Two electrons in a prolate quantum dot

Two electrons in a trap with frequencies 1.2, 1.2 and 1 have the relative Hamiltonian H = p² + ¼[1.44(x² + y²) + z²] + λ/r on ℝ³, in oscillator units, with λ = 6. E₁ ≤ E₂ ≤ … are its triplet levels that are even in z, with angular momentum 1 about that axis.

Bounds, including ρ, are rounded outwards (lower ones down, upper ones up). Gaps come from the printed numbers.

At λ = 0, the levels (i + ½) + 1.2(j + 1), with i even and j = 1, 3, …, begin with 2.9 at (0, 1), 4.9 at (2, 1), 5.3 at (0, 3), 6.9 at (4, 1), 7.3 at (2, 3), 7.7 at (0, 5) and 8.9 at (6, 1). The tangent 6/r ≥ 9/2.56 − 3r²/2.56³ takes 0.7153 off each squared trap frequency, leaving modes 0.5336 and 0.8513. So E₁ ≥ 5.485 from 3.5156 + 0.5 × 0.5336 + 2 × 0.8513 and E₂ ≥ 6.552 from 3.5156 + 2.5 × 0.5336 + 2 × 0.8513.

Trial functions are rᵏ Y(l, m = 1) exp(−0.275r²), with θ the angle from the z axis and |l| ≤ k ≤ D. H sends rᵏ to [l(l + 1) − k(k + 1)]rᵏ⁻² + λrᵏ⁻¹ + (1.1k + 1.65)rᵏ + (0.0575 − 0.11 cos²θ)rᵏ⁺², and between l = 1, 3 and 5, cos²θ has diagonal 1/5, 7/15, 19/39 and couplings √(8/175) and √(40/693).

Levels rise with λ, and if Eₙ₊₁ ≥ ρ, a state with mean η < ρ and variance σ² proves Eₙ ≥ η − σ²/(ρ − η). So start from E₇ ≥ 8.9, and raise λ while the Ritz value of E₆ (D = 28) stays under that.
λ | Ritz values just below η | η − σ²/(ρ − η) | from here on
2.6 | 5.90, 6.54, 7.77, 8.20 | 8.8317 − (4.9×10⁻²⁶)/(8.9 − 8.8317) | E₆ ≥ 8.831
4.3 | 5.09, 6.52, 7.29, 8.31 | 8.7703 − (2.9×10⁻²⁵)/(8.831 − 8.7703) | E₅ ≥ 8.77
5.6 | 5.67, 6.98, 7.84 | 8.7038 − (1.6×10⁻²⁴)/(8.77 − 8.7038) | E₄ ≥ 8.703

At λ = 6, take ρ = 8.703. On the lowest three Ritz vectors, each negative eigenvalue μ of H − ρ against (H − ρ)² gives one of Lehmann's lower bounds ρ + 1/μ, from E₃ down. E₁'s gap is relative to its Coulomb shift 2.94.
D | functions | E₃ | E₂ | E₁ | σ² for E₁ | gap | time
4 | 6 | [7.941, 8.025] | [7.102, 7.163] | [5.84012, 5.84083] | 0.0019 | 0.024% | 7 ms
6 | 12 | [8.0059, 8.0079] | [7.1141, 7.1166] | [5.8402577, 5.8402675] | 2.8×10⁻⁵ | 0.00033% | 10 ms
8 | 20 | [8.007602, 8.007626] | [7.115534, 7.115576] | [5.840261988, 5.840262079] | 2.6×10⁻⁷ | 3.1×10⁻⁶% | 10 ms
For E₁ alone, ρ = 6.552 would have served too. E₁'s trial state has weights 0.9809, 0.0189, 0.0002 in l = 1, 3, 5, and under 0.0001 in each other l.